The second Fᵉ level of three bosons on a centre of charge 4, by projecting the repulsion

Three identical spinless bosons of unit mass and charge −1 move around a fixed charge Z = 4. In the continuum and in atomic units, H = Σᵢ(pᵢ²/2 − 4/rᵢ) + Σᵢ<ⱼ 1/rᵢⱼ. The sector Fᵉ has L = 3 and even parity, with multiplets at E₁ ≤ E₂ ≤ …. Enclose E₂.

Bounds and ranges are rounded outwards (lower ends down, upper ends up), with levels without repulsion and the blocks' levels rounded down. The shares kept and each step's gap come from the printed numbers.

Without repulsion the orbitals lie at −8/n², and Fᵉ begins with 1s2p4f at −10.5; 1s2p5f at −10.32; 1s2p6f at −10.2223. So E₂ ≥ −10.32. As Z → ∞ the second level becomes 1s2p5f. The hydrogenic Slater integrals of 1s2p5f, in units of Z, are F⁰ = 59/243, G¹ = 112/2187 for 1s2p; F⁰ = 0.04000, G³ = 1.160×10⁻⁵ for 1s5f; F⁰ = 0.03985, F² = 0.004775, G² = 0.001879, G⁴ = 0.001238 for 2p5f.

For a projector P on pair functions, Cauchy–Schwarz gives 1/r₁₂ ≥ P(P r₁₂ P)⁻¹P (Bazley). With a single function this replaces ⟨1/r₁₂⟩ by 1/⟨r₁₂⟩. At Z = 4 the three pairs of 1s2p5f Fᵉ are:
pair | number | ⟨1/r₁₂⟩ | ⟨r₁₂⟩ | share kept
1s2p P° | 1 | F⁰ + G¹/3 = 1.039 | 1.277 | 75%
1s5f F° | 1 | F⁰ + G³/7 = 0.1600 | 7.885 | 79%
2p5f Fᵉ | 1 | F⁰ − F²/5 − 3G²/35 + G⁴/21 = 0.1552 | 7.994 | 81%
Summed over pairs, that keeps 1.04 of a repulsion of 1.35.

Let P cover all pairs from 1s, 2p, 4f–5f, so that a boson outside this set feels no repulsion. Lower all omitted orbitals of each l to the first of them, written for instance ≥3d (Fox). This comparison Hamiltonian splits into blocks. The inner block, with all three in the set, has three states, starting at −9.3420 and −9.1914. The others have infinitely degenerate levels. Here are the lowest few, one for each symmetry of the core, which is named by its largest component:
1s + ≥3d, ≥3d: −8.0000 − 8/9 − 8/9 ≥ −9.7778
1s2p P° + ≥6f: −9.2170 − 8/36 ≥ −9.4393
1s4f F° + ≥3p: −8.2830 − 8/9 ≥ −9.1719
The first undercuts −9.1914, so E₂ ≥ −9.7778.

Next we add hydrogenic shells or compact orbitals r^(l+j) exp(−3.2r), j = 0, 1, …, whose one-boson levels are also replaced by lower bounds. Compact (1,1) means one s and one p in all. At each step E₂ lies above the lesser of the two block columns, and below full CI in the same orbitals, all verified in interval arithmetic. Gaps are relative to 1.1283, the best CI energy's rise above −10.32, and times leave out the integrals and the other moves.
step | added | states | inner block's second level | lowest other block | CI | gap | seconds | other moves tried, and their gaps
1 | 1s, 2p, 4f–5f | 3 | −9.1914 | 1s + ≥3d, ≥3d at −9.7778 | −8.8535 | 82% | 0.05 | –
2 | 3d, 6f–7f | 62 | −9.2961 | P° + ≥8f at −9.3401 | −9.0412 | 26% | 0.03 | –
3 | compact (1,1) | 95 | −9.2574 | P° + ≥8f at −9.3008 | −9.1321 | 15% | 0.04 | 8f–9f: 23%
4 | compact (2,2,1) | 229 | −9.2107 | P° + ≥8f at −9.2540 | −9.1740 | 7.1% | 0.07 | 8f–9f: 11%
5 | 8f–9f | 408 | −9.2109 | P° + ≥10f at −9.2090 | −9.1743 | 3.2% | 0.09 | –
6 | compact (3,3,2,1) | 884 | −9.2038 | P° + ≥10f at −9.2019 | −9.1860 | 1.6% | 0.2 | 3p, 10f: 1.6%
7 | compact (5,4,3,2) | 1692 | −9.2000 | P° + ≥10f at −9.1980 | −9.1902 | 0.87% | 0.2 | 3p, 10f: 1.0%
8 | compact (7,6,5,4,3) | 6425 | −9.1970 | P° + ≥10f at −9.1952 | −9.1917 | 0.47% | 0.7 | 3p, 10f: 0.74%
9 | 3p, 10f | 7771 | −9.1970 | P° + ≥11f at −9.1814 | −9.1917 | 0.47% | 1.9 | –
Step 2 moves the limiting block's ≥3d to ≥4d for two bosons, worth 8(1/9 − 1/16 + 1/9 − 1/16) = 0.778, and the bound, now set by P° + ≥8f, gains 0.4377. Step 5 moves the limiting block's ≥8f to ≥10f, worth 8(1/64 − 1/100) = 0.0450, and the bound, now set by the inner block, gains 0.0431. Thus −9.1970 ≤ E₂ ≤ −9.1917, from step 9.

These diagnostics are uncertified, and use unrounded values. The last CI state's repulsion of 0.908 comes mainly from the pair symmetries below. The fourth column is the share that the projection misses in each step's own CI state. The last is how far the second inner level, whichever state that then is, falls if this symmetry's repulsion is dropped.
symmetry | pairs | repulsion | missed at steps 1–9 | fall
P° | 1.00 | 0.745 | 25%, 24%, 5.0%, 2.1%, 2.1%, 1.3%, 0.93%, 0.59%, 0.58% | 0.884
F° | 1.00 | 0.0819 | 16%, 0.21%, 0.20%, 0.20%, 0.11%, 0.093%, 0.087%, 0.047%, 0.047% | 0.103
Fᵉ | 1.00 | 0.0806 | 16%, 0.74%, 0.84%, 0.90%, 0.82%, 0.84%, 0.84%, 0.57%, 0.57% | 0.0984
In all 0.0049 is missed, 90% of it in P° pairs, against a last gap of 0.0053. Traces aside, the CI state (in brackets, the inner block's) has 1.000 (1.000) s, 1.000 (1.000) p and 1.000 (1.000) f bosons, and in unscreened orbitals it includes 52% (53%) 1s2p6f, 24% (23%) 1s2p7f, 12% (12%) 1s2p4f and 5.3% (5.2%) 1s3p6f.

A core with L = 0 and even parity can't couple with a free boson to Fᵉ. The Fᵉ continuum starts at the lowest P° level of two bosons, which a separate calculation puts in [−9.1108, −9.1107]. So E₂ is bound by 0.0809 to 0.0863. Step 9's other eigenvalues put E₁ in [−9.2438, −9.2378]. With the inner block's next level in place of its second, the lower bound on E₃ first clears −9.1917 at step 9, with −9.1814, which proves E₃ − E₂ ≥ 0.0103.

Beyond first order, Δ = E₂ + (129/200)Z² − 0.33866Z lies in [−0.2317, −0.2263]. Projection and CI at other charges give:
Z = 6 (1s, 2p–3p, 3d, 4f–8f + 25 compact): E₂ in [−21.429, −21.416], Δ in [−0.241, −0.227]
Z = 10 (1s, 2p–4p, 4f–8f + 25 compact): E₂ in [−61.372, −61.341], Δ in [−0.259, −0.227]